Casimir inequalities for a spin-½ Heisenberg strip with three sites, one triangle and one square per cell

Each cell n ∈ ℤ has spins aₙ, bₙ and cₙ of length ½ (ħ = 1), and

H = Σₙ [3 (aₙ·bₙ + bₙ·cₙ + bₙ·aₙ₊₁ + cₙ·bₙ₊₁) + 2 aₙ·cₙ].

Bound the ground-state energy per cell, e, in exact rationals by adding angular momenta.

Bounds and percentage ranges are rounded outwards (lower ends down, upper ends up). The gap and percentages come from the printed bounds.

Averaged over n, let x = ⟨aₙ·bₙ + bₙ·cₙ⟩/2, y = ⟨aₙ·cₙ⟩ and z = ⟨bₙ·aₙ₊₁ + cₙ·bₙ₊₁⟩/2, so that e = 6x + 2y + 6z. A block here is two groups of spins, with one coupling inside each and one between them. The pairs in a group of total length A add up to [A(A + 1) − Σs(s + 1)]/2, and groups of lengths A ≥ B have a scalar product in [−B(A + 1), AB]. A block's lowest level, averaged over its images under the lattice's symmetries, is a linear inequality on the means, and a linear program combines these.

Single bonds give x ≥ −3/4, y ≥ −3/4 and z ≥ −3/4, so e ≥ −9/2 − 3/2 − 9/2 = −21/2 = −10.5.

Blocks of three spins:
- b₁·(a₁ + c₁) ≥ −½×(1 + 1), so x ≥ −1/2 (the last optimum had −3/4).
- (a₁ + b₁ + c₁)² ≥ 3/4 (spin ½ or more) puts its three pairs' sum at or above (3/4 − 3×3/4)/2, so 2x + y ≥ −3/4 (was −9/4).
- b₂·(c₁ + a₃) ≥ −½×(1 + 1), so z ≥ −1/2 (was −3/4).
Then e = 2x + 2(2x + y) + 6z ≥ −1 − 3/2 − 3 = −11/2 = −5.5. An optimal point is x = −1/2, y = 1/4, z = −1/2.

Blocks of four spins:
- b₂·(c₁ + a₂ + a₃) ≥ −½×(3/2 + 1), so x + 2z ≥ −5/4 (was −3/2).
Then e = 2(2x + y) + 2(x + 2z) + 2z ≥ −3/2 − 5/2 − 1 = −5. An optimal point is x = −1/4, y = −1/4, z = −1/2. Such blocks of five or six gain nothing in x, y and z alone.

Bring in the uncoupled p = ⟨cₙ·aₙ₊₁⟩, q = ⟨aₙ·aₙ₊₁ + cₙ·cₙ₊₁⟩/2 and r = ⟨cₙ·aₙ₊₂⟩, which must cancel in the end:
- With c₁ + a₂ + c₂ + a₃ of length 0, 1 or 2, 4 b₂·(c₁ + a₂ + c₂ + a₃) + c₁·a₂ + c₁·c₂ + c₁·a₃ + a₂·c₂ + a₂·a₃ + c₂·a₃ is at least 0 − 3/2 = −3/2, −4 − 1/2 = −9/2 or −6 + 3/2 = −9/2, so 8x + y + 8z + 2p + 2q + r ≥ −9/2.
- c₁·(a₁ + b₂) ≥ −½×(1 + 1), so y + z ≥ −1.
- With a₁ + c₁ of length 0 or 1, −2 a₂·(a₁ + c₁) + a₁·c₁ is at least 0 − 3/4 = −3/4 or −1 + 1/4 = −3/4, so y − 2p − 2q ≥ −3/4.
- c₁·a₃ ≤ ½×½, so r ≤ 1/4.
Then e = (1/5)(2x + y) + (7/10)(8x + y + 8z + 2p + 2q + r) + (2/5)(y + z) + (7/10)(y − 2p − 2q) − (7/10)r ≥ −3/20 − 63/20 − 2/5 − 21/40 − 7/40 = −22/5 = −4.4. An optimal point is x = −1/10, y = −11/20, z = −9/20, p = 7/60, q = −1/60, r = 1/4.

All two-group blocks of up to six among seven consecutive spins (ordered a₁, b₁, c₁, a₂, …), with 12 unknowns, give e ≥ −35/8 = −4.375 from 5 inequalities, a separate certificate that is not printed. The uncoupled p, q and r were picked with hindsight, by trying subsets of the means in this program's certificate.

From above, take products of blocks in which two groups at full length are coupled to their least total spin. The projection theorem gives the moments, and a bond between blocks has their product. Periods of 1, 2 and 3 cells were searched.
- Single spins, repeated every cell: point a₁, c₁ up and b₁ down. Then x = −1/4, y = 1/4 and z = −1/4, so e ≤ −5/2 = −2.5.
- Pairs, repeated every two cells: couple a₁ with c₁ to a singlet, so that ⟨a₁·c₁⟩ = −3/4; likewise b₁ with a₂; likewise b₂ with c₂. Then x = (3×0 − 3/4)/4 = −3/16, y = (−3/4 + 0)/2 = −3/8 and z = (−3/4 + 3×0)/4 = −3/16, so e ≤ −3.
- Up to five spins, repeated every three cells: couple b₁ + b₂ (spin 1) with c₁ + a₂ (spin 1) to a singlet, so that, for example, ⟨b₁·c₁⟩ = −1/2; couple c₂ + a₄ (spin 1) with b₃ to total spin ½, pointing up, so that, for example, ⟨c₂·b₃⟩ = −1/2, ⟨cᶻ₂⟩ = 1/3 and ⟨bᶻ₃⟩ = −1/6; couple a₃ with c₃ to a singlet, so that ⟨a₃·c₃⟩ = −3/4. Then x = (4×0 − 2×1/2)/6 = −1/6, y = (2×0 − 3/4)/3 = −1/4 and z = (−4×1/2 + 2×0)/6 = −1/3, so e ≤ −7/2 = −3.5.

Numerically, locally translation-invariant density matrices on 11 spins certify e ≥ −4.107 (1 s for the best cluster tried), and a matrix-product state of bond dimension 32 certifies e ≤ −4.053 (2 s). The gap between the rational bounds −35/8 (from all two-group blocks) and −7/2 is 0.875, about 22% of |e| ≈ 4.053. By the numerical bounds, the rational lower bound's own error is 30 to 37% of that gap.

The matrix-product state has x = −0.2025, y = −0.1691, z = −0.4167, p = 0.1496, q = 0.0953 and r = 0.2119 (uncertified). Its excess over −22/5 is the sum of each inequality's slack times its multiplier:

inequality | slack | multiplier | product
2x + y ≥ −3/4 | 0.1759 | 1/5 | 0.0352
8x + y + 8z + 2p + 2q + r ≥ −9/2 | 0.0790 | 7/10 | 0.0553
y + z ≥ −1 | 0.4142 | 2/5 | 0.1657
y − 2p − 2q ≥ −3/4 | 0.0911 | 7/10 | 0.0638
r ≤ 1/4 | 0.0381 | 7/10 | 0.0267

These products, from the rounded means, add up to 0.3467.

With coupling J on the x and z bonds, e = 2Jx + 2y + 2Jz. Keep to coupled pairs. Other blocks then matter too:
- b₂·(c₁ + a₂ + c₂ + a₃) ≥ −½×(2 + 1), so x + z ≥ −3/4.

J | optimal x, y, z | e ≥
0 to 2/3 | 0, −3/4, −1/4 | −3/2 − (1/2)J
2/3 to 2 | −1/8, −1/2, −1/2 | −1 − (5/4)J
2 to 8 | −1/4, −1/4, −1/2 | −1/2 − (3/2)J